H₆⁵⁺ as a trigonal prism: a lower bound from the local energy, built term by term

An electron moves around these fixed nuclei, with positions (x, y, z) in bohr:
  1: charge 1 at (1.62, 0, 1.4)
  2: charge 1 at (−0.81, 1.4, 1.4)
  3: charge 1 at (−0.81, −1.4, 1.4)
  4: charge 1 at (1.62, 0, −1.4)
  5: charge 1 at (−0.81, 1.4, −1.4)
  6: charge 1 at (−0.81, −1.4, −1.4)
E is the ground-state energy. In atomic units, without the constant repulsion between the nuclei, H = −∇²/2 + V, where V is the sum over the nuclei of −(charge)/(distance from the nucleus). Write Δ for ∇².
A variational calculation with many Gaussians gives E ≈ −2.4231 (computed). The task is to prove a lower bound without a basis set.

Terms that are alike share a coefficient, and are written as sums:
  Σ is over all the nuclei
  Σ_K is over the pairs (1, 2), (1, 3), (2, 3), (4, 5), (4, 6) and (5, 6), 2.8 apart
  Σ_L is over the pairs (1, 4), (2, 5) and (3, 6), 2.8 apart
  Σ_M is over the pairs (1, 5), (1, 6), (2, 4), (2, 6), (3, 4) and (3, 5), 4.0 apart
  Σ_T is over the triples (1, 2, 3) and (4, 5, 6)
  Σ_U is over the triples (1, 2, 4), (1, 3, 4), (2, 1, 5), (2, 3, 5), (3, 1, 6), (3, 2, 6), (4, 5, 1), (4, 6, 1), (5, 4, 2), (5, 6, 2), (6, 4, 3) and (6, 5, 3)
Inside a sum, a, b and d are the electron's distances from the first, second and third nucleus. So |∇a| = 1 and Δa = 2/a, and c = ∇a·∇b is the cosine of the angle between the directions to the two nuclei. Also r² = x² + y² + z².

The local energy of φ = exp(−S) is
  W = Hφ/φ = V + ΔS/2 − |∇S|²/2.
For any state ψ, integration by parts gives ⟨ψ|H − W|ψ⟩ = ∫|∇ψ − ψ∇φ/φ|²/2 ≥ 0, so E ≥ inf W (Barta's inequality). Here S must be finite inside the region. It may have cusps, but no kink across a surface, which would add a delta function to W. W is concave in the coefficients of S, so optimizing them is a convex problem with one constraint for each configuration, and only a few constraints are active. Adding a multiple of f to S changes W at the rate Δf/2 − ∇S·∇f. It can raise the best bound by at most its coefficient times the sum of these rates, weighted by the active constraints' Lagrange multipliers. Limits are for ε → 0⁺. Where W diverges, the constraint is that its leading coefficient is not negative, and the rates are those of that coefficient. The rates use the printed coefficients. Multipliers and optimized values are only computed. The multipliers add up to 1, apart from those where W diverges, and negligible ones are left out. “Proved” means that W ≥ the bound was verified for all configurations by interval arithmetic on boxes, with 1/r as a coordinate far away, and with each pole bounded through its coefficient. Proved bounds are rounded down, and the gaps and their percentages come from the bounds and E as printed.

Start with S = α Σ(a), a product of orbitals on all the nuclei. W's poles at the nuclei must not be negative, so α ≥ 1. But far away all the ∇a are parallel, so |∇S|² tends to at least 36, and the best bound is only −18. S needs each cusp only near its own nucleus.

Each new term comes from a scan of simple ones, with additive constants sized from the variational calculation. Every candidate in turn is added, with all the coefficients roughly optimized, and one is picked by how close its bound comes to the computed E, with a penalty for a long formula. The other candidates shown are sampled afterwards, favouring those that gain, but leaving out any that beat it or nearly tie. Pairs of the candidates shown are tried too, though some may be skipped. A pair is kept only if it looks clearly better than those tried that include the term picked and have no tiny coefficient. The search also tries dropping a term that it added earlier. These tries are reported only when they are adopted.

Round 1. About 100 candidates are tried for a term βf, including these:
  f = Σ_K((a − b)²), Δf = Σ_K(12 − 4a/b − 4b/a − 4c).
  f = ln(Σ(exp(−0.8a))), for which, with m for the sum, ∇m = Σ((−0.8 exp(−0.8a))∇a), Δm = Σ((0.64 − 1.6/a) exp(−0.8a)) and Δf = Δm/m − |∇m|²/m².
  f = Σ_M(1/(a² + b²)), Δf = Σ_M(−12/(a² + b²)² + 8a²/(a² + b²)³ + 8b²/(a² + b²)³ + 16abc/(a² + b²)³).
  f = Σ_T(abd/(a + b + d)²).
With all the coefficients optimized again:
  f | best β | bound
  Σ_K((a − b)²) | −0.071 | −3.42
  ln(Σ(exp(−0.8a))) | −1.7 | −2.53
  Σ_M(1/(a² + b²)) | no gain (meaning under about 1% of what is left to gain)
  Σ_T(abd/(a + b + d)²) | 4.8 | −2.93
Keep ln(Σ(exp(−0.8a))), so that S = α Σ(a) + β ln(Σ(exp(−0.8a))).
With β = −1.74 and α = 0.065, E ≥ −2.529 is proved, which leaves a gap of 0.11 to the computed E.
At the optimum, the active constraints are:
  (1) (0, 0, 0), 2.1 from nuclei 1, 2, 3, 4, 5 and 6: multiplier 0.64
  (2) (−1, 1.73, 1.74), 0.51 from nucleus 2: multiplier 0.36

Round 2. About 90 candidates are tried for a term γf, including these:
  f = z²/(5 + r²)², Δf = 2/(5 + r²)² − 28z²/(5 + r²)³ + 24r²z²/(5 + r²)⁴.
  f = Σ_M((a − b)²/(a + b)²), Δf = Σ_M(4(a − b)/(a(a + b)²) − 4(a − b)/(b(a + b)²) + 4(1 − c)/(a + b)² − 4(a − b)²/(a(a + b)³) − 4(a − b)²/(b(a + b)³) + 12(1 + c)(a − b)²/(a + b)⁴).
  f = z²/(2 + r²)², Δf = 2/(2 + r²)² − 28z²/(2 + r²)³ + 24r²z²/(2 + r²)⁴.
  f = Σ_T(ln(a² + b² + d²)).
  f = z²/(2 + r²), Δf = 2/(2 + r²) − 14z²/(2 + r²)² + 8r²z²/(2 + r²)³.
  f = Σ_L((a − b)²/(a + b)²), Δf = Σ_L(4(a − b)/(a(a + b)²) − 4(a − b)/(b(a + b)²) + 4(1 − c)/(a + b)² − 4(a − b)²/(a(a + b)³) − 4(a − b)²/(b(a + b)³) + 12(1 + c)(a − b)²/(a + b)⁴).
With all the coefficients optimized again:
  f | rates at (1), (2) | weighted sum | best γ | bound
  z²/(5 + r²)² | 0.040, −0.00051 | 0.025 | 0.55 | −2.517
  Σ_M((a − b)²/(a + b)²) | 1.1, 0.18 | 0.77 | 0.081 | −2.472
  z²/(2 + r²)² | 0.25, 0.019 | 0.17 | 0.041 | −2.523
  Σ_T(ln(a² + b² + d²)) | 0.94, −1.2 | 0.17 | 0.13 | −2.508
  z²/(2 + r²) | 0.5, −0.12 | 0.28 | 0.041 | −2.520
  Σ_L((a − b)²/(a + b)²) | 0.28, 0.15 | 0.23 | 0.082 | −2.512
Keep Σ_M((a − b)²/(a + b)²), so that S = α Σ(a) + β ln(Σ(exp(−0.8a))) + γ Σ_M((a − b)²/(a + b)²).
With γ = 0.08, β = −1.952 and α = 0.049, E ≥ −2.474 is proved, which leaves a gap of 0.051.
At the optimum, the active constraints are:
  (1) (0, 0, 0.6), 1.8 from nuclei 1, 2 and 3: multiplier 0.51
  (2) (−2, 0, 0), 2.3 from nuclei 2, 3, 5 and 6: multiplier 0.32
  (3) (−1.1, 1.9, 2.1), 0.91 from nucleus 2: multiplier 0.17
  (4) (ε − 0.81, 1.4, 1.4), on nucleus 2: εW → α − 0.57β − 2.02γ − 1 (to three digits), multiplier 0.33

Round 3. About 90 candidates are tried for a term δf, including these:
  f = ln(Σ(exp(−1.2a))), for which, with m for the sum, ∇m = Σ((−1.2 exp(−1.2a))∇a), Δm = Σ((1.44 − 2.4/a) exp(−1.2a)) and Δf = Δm/m − |∇m|²/m².
  f = Σ_M(1/(a² + b²)).
  f = ln(Σ(exp(−2a))), for which, with m for the sum, ∇m = Σ((−2 exp(−2a))∇a), Δm = Σ((4 − 4/a) exp(−2a)) and Δf = Δm/m − |∇m|²/m².
  f = Σ_T(ln(a + b + d)).
With all the coefficients optimized again:
  f | rates at (1), (2), (3), (4) | weighted sum | best δ | bound
  ln(Σ(exp(−1.2a))) | 0.0970, 0.707, 0.798, −1.07 | 0.058 | 0.48 | −2.452
  Σ_M(1/(a² + b²)) | −0.26, 0.11, 0.16, 0 | −0.070 | no gain
  ln(Σ(exp(−2a))) | 0.82, 1.7, 1.2, −2.0 | 0.51 | 0.046 | −2.453
  Σ_T(ln(a + b + d)) | 0.38, −0.32, −0.70, 0.18 | 0.032 | no gain
Keep ln(Σ(exp(−1.2a))), so that S = α Σ(a) + β ln(Σ(exp(−0.8a))) + γ Σ_M((a − b)²/(a + b)²) + δ ln(Σ(exp(−1.2a))).
With δ = 0.48, γ = 0.1, β = −3.003 and α = 0.004, E ≥ −2.453 is proved, which leaves a gap of 0.030.
At the optimum, the active constraints are:
  (1) (0, 0, 0.8), 1.7 from nuclei 1, 2 and 3: multiplier 0.49
  (2) (−0.2, 2.3, 1.5), 1.1 from nucleus 2: multiplier 0.42
  (3) (−0.55, 0.95, 1.05), 0.63 from nucleus 2: multiplier 0.09
  (4) (ε − 0.81, 1.4, 1.4), on nucleus 2: εW → α − 0.57β − 2.02γ − 1.07δ − 1 (to three digits), multiplier 0.23

Round 4. About 90 candidates are tried for a term ηf, including these:
  f = Σ_M(ln(5 + (a − b)²)), Δf = Σ_M(4(a − b)/(a(5 + (a − b)²)) − 4(a − b)/(b(5 + (a − b)²)) + 4(1 − c)/(5 + (a − b)²) + 8(a − b)²(c − 1)/(5 + (a − b)²)²).
  f = Σ(√(5 + a²)), Δf = Σ(3/√(5 + a²) − a²/((5 + a²)√(5 + a²))).
  f = Σ_U(ln(a + b + d)).
  f = ln(Σ(exp(−2a))).
  f = Σ_L((a − b)²/(a + b)²).
  f = Σ_K(1/(2 + ab)), Δf = Σ_K(−2a/(b(2 + ab)²) − 2b/(a(2 + ab)²) − 2c/(2 + ab)² + 2a²/(2 + ab)³ + 2b²/(2 + ab)³ + 4abc/(2 + ab)³).
  f = Σ_M(1/(a + b)), Δf = Σ_M(−2/(a(a + b)²) − 2/(b(a + b)²) + 4(1 + c)/(a + b)³).
With all the coefficients optimized again:
  f | rates at (1), (2), (3), (4) | weighted sum | best η | bound
  Σ_M(ln(5 + (a − b)²)) | 1.3, −0.051, 0.26, −0.77 | 0.46 | 0.0059 | −2.4507
  Σ(√(5 + a²)) | 2.25, −3.29, 2.55, 0 | −0.050 | −0.044 | −2.4510
  Σ_U(ln(a + b + d)) | 2.1, −3.1, 2.9, 0.95 | 0.21 | 0.018 | −2.4504
  ln(Σ(exp(−2a))) | 0.74, 0.97, −2.3, −2.0 | 0.10 | 0.024 | −2.4508
  Σ_L((a − b)²/(a + b)²) | 0.10, 0.28, −0.40, −1.4 | −0.19 | −0.091 | −2.4396
  Σ_K(1/(2 + ab)) | −0.11, 0.42, −0.35, −1.4 | −0.23 | −0.063 | −2.4472
  Σ_M(1/(a + b)) | −0.21, 0.28, −0.30, −0.13 | −0.042 | −0.10 | −2.4501
Keep Σ_L((a − b)²/(a + b)²), so that S = α Σ(a) + β ln(Σ(exp(−0.8a))) + γ Σ_M((a − b)²/(a + b)²) + δ ln(Σ(exp(−1.2a))) + η Σ_L((a − b)²/(a + b)²).
With η = −0.09, δ = 0.3, γ = 0.15, β = −2.59 and α = 0.021, E ≥ −2.4404 is proved, which leaves a gap of 0.017.
At the optimum, the active constraints are:
  (1) (0, 0, 1.3), 1.6 from nuclei 1, 2 and 3: multiplier 0.4
  (2) (−1.7, 1.5, 1.5), 0.90 from nucleus 2: multiplier 0.34
  (3) (−0.66, 1.14, 0.57), 0.88 from nucleus 2: multiplier 0.26
  (4) (ε − 0.81, 1.4, 1.4), on nucleus 2: εW → α − 0.57β − 2.02γ − 1.07δ − 1.43η − 1 (to three digits), multiplier 0.1

Round 5. About 90 candidates are tried for a term ζf, including these:
  f = ln(Σ(a)), for which, with m for the sum, ∇m = Σ((1)∇a), Δm = Σ(2/a) and Δf = Δm/m − |∇m|²/m².
  f = Σ_L(ln(a + b)), Δf = Σ_L(2/(a(a + b)) + 2/(b(a + b)) − 2(1 + c)/(a + b)²).
  f = Σ_K(ln(0.5 + (a − b)²)), Δf = Σ_K(4(a − b)/(a(0.5 + (a − b)²)) − 4(a − b)/(b(0.5 + (a − b)²)) + 4(1 − c)/(0.5 + (a − b)²) + 8(a − b)²(c − 1)/(0.5 + (a − b)²)²).
  f = Σ_M(ln(2 + (a − b)²)), Δf = Σ_M(4(a − b)/(a(2 + (a − b)²)) − 4(a − b)/(b(2 + (a − b)²)) + 4(1 − c)/(2 + (a − b)²) + 8(a − b)²(c − 1)/(2 + (a − b)²)²).
  f = Σ_K(1/(0.5 + ab)), Δf = Σ_K(−2a/(b(0.5 + ab)²) − 2b/(a(0.5 + ab)²) − 2c/(0.5 + ab)² + 2a²/(0.5 + ab)³ + 2b²/(0.5 + ab)³ + 4abc/(0.5 + ab)³).
  f = 1/Σ(1/(1 + a)), for which, with m for the sum, ∇m = Σ((−1/(1 + a)²)∇a), Δm = Σ(2/(1 + a)³ − 2/(a(1 + a)²)) and Δf = 2|∇m|²/m³ − Δm/m².
  f = Σ_T(ln(a + b + d)).
With all the coefficients optimized again:
  f | rates at (1), (2), (3), (4) | weighted sum | best ζ | bound
  ln(Σ(a)) | 0.12, −0.26, 0.15, 0.061 | 0.0047 | no gain
  Σ_L(ln(a + b)) | 0.200, −0.805, 0.620, 0.357 | 0.0032 | no gain
  Σ_K(ln(0.5 + (a − b)²)) | 23, −3.2, −0.75, −1.3 | 7.8 | 0.00044 | −2.4373
  Σ_M(ln(2 + (a − b)²)) | −3.1, 0.28, 0.52, −0.90 | −1.1 | −0.0014 | −2.4384
  Σ_K(1/(0.5 + ab)) | −0.15, 1.1, 0.020, −22 | −1.9 | −0.00092 | −2.4393
  1/Σ(1/(1 + a)) | 0.0219, −0.133, 0.0478, 0.208 | −0.0032 | no gain
  Σ_T(ln(a + b + d)) | 0.35, −0.55, 0.23, 0.18 | 0.031 | 0.040 | −2.4386
Keep Σ_K(ln(0.5 + (a − b)²)), so that S = α Σ(a) + β ln(Σ(exp(−0.8a))) + γ Σ_M((a − b)²/(a + b)²) + δ ln(Σ(exp(−1.2a))) + η Σ_L((a − b)²/(a + b)²) + ζ Σ_K(ln(0.5 + (a − b)²)).
With ζ = 0.0004, η = −0.08, δ = 0.28, γ = 0.146, β = −2.562 and α = 0.0206, E ≥ −2.4376 is proved, which leaves a gap of 0.015.
At the optimum, the active constraints are:
  (1) (−0.75, 0.92, 0.45), 1.1 from nucleus 2: multiplier 0.31
  (2) (−1.7, 1.4, 1.5), 0.90 from nucleus 2: multiplier 0.31
  (3) (−0.17, 0.28, 1.12), 1.3 from nucleus 2: multiplier 0.22
  (4) (−1.6, 0.5, 0.5), 1.5 from nucleus 2: multiplier 0.16
  (5) (ε − 0.81, 1.4, 1.4), on nucleus 2: εW → α − 0.57β − 2.02γ − 1.07δ − 1.43η − 1.34ζ − 1 (to three digits), multiplier 0.16

Round 6. About 90 candidates are tried for a term κf, including these:
  f = Σ_K(1/(a² + b²)), Δf = Σ_K(−12/(a² + b²)² + 8a²/(a² + b²)³ + 8b²/(a² + b²)³ + 16abc/(a² + b²)³).
  f = Σ_K(ln(5 + (a − b)²)), Δf = Σ_K(4(a − b)/(a(5 + (a − b)²)) − 4(a − b)/(b(5 + (a − b)²)) + 4(1 − c)/(5 + (a − b)²) + 8(a − b)²(c − 1)/(5 + (a − b)²)²).
  f = (x³ − 3xy²)/(0.5 + r²)², Δf = −36x³/(0.5 + r²)³ + 108xy²/(0.5 + r²)³ + 24r²x³/(0.5 + r²)⁴ − 72r²xy²/(0.5 + r²)⁴.
  f = Σ(ln(0.5 + a²)), Δf = Σ(6/(0.5 + a²) − 4a²/(0.5 + a²)²).
  f = Σ_L(ln(0.5 + ab)), Δf = Σ_L(2a/(b(0.5 + ab)) + 2b/(a(0.5 + ab)) + 2c/(0.5 + ab) − a²/(0.5 + ab)² − b²/(0.5 + ab)² − 2abc/(0.5 + ab)²).
With all the coefficients optimized again:
  f | rates at (1), (2), (3), (4), (5) | weighted sum | best κ | bound
  Σ_K(1/(a² + b²)) | −0.00349, 0.213, −0.387, 0.127, 0 | 0.00013 | no gain
  Σ_K(ln(5 + (a − b)²)) | −0.27, −0.79, 2.0, −0.38, −0.87 | −0.089 | no gain
  (x³ − 3xy²)/(0.5 + r²)² | −1.4, 0.046, −0.045, 0.59, 0 | −0.34 | −0.0017 | −2.4370
  Σ(ln(0.5 + a²)) | 1.4, −2.8, 1.4, −0.86, 0 | −0.26 | −0.014 | −2.4350
  Σ_L(ln(0.5 + ab)) | 0.55, −1.8, 0.64, −0.49, 5.6 | 0.57 | 0.0060 | −2.4362
Keep Σ(ln(0.5 + a²)), so that S = α Σ(a) + β ln(Σ(exp(−0.8a))) + γ Σ_M((a − b)²/(a + b)²) + δ ln(Σ(exp(−1.2a))) + η Σ_L((a − b)²/(a + b)²) + ζ Σ_K(ln(0.5 + (a − b)²)) + κ Σ(ln(0.5 + a²)).
With κ = −0.014, ζ = 0.0009, η = −0.07, δ = 0.24, γ = 0.143, β = −2.491 and α = 0.0318, E ≥ −2.4354 is proved, which leaves a gap of 0.012.

In all, S = 0.0318 Σ(a) − 2.491 ln(Σ(exp(−0.8a))) + 0.143 Σ_M((a − b)²/(a + b)²) + 0.24 ln(Σ(exp(−1.2a))) − 0.07 Σ_L((a − b)²/(a + b)²) + 0.0009 Σ_K(ln(0.5 + (a − b)²)) − 0.014 Σ(ln(0.5 + a²))
gives E ≥ −2.4354. The gap is 0.51% of the binding energy, −E.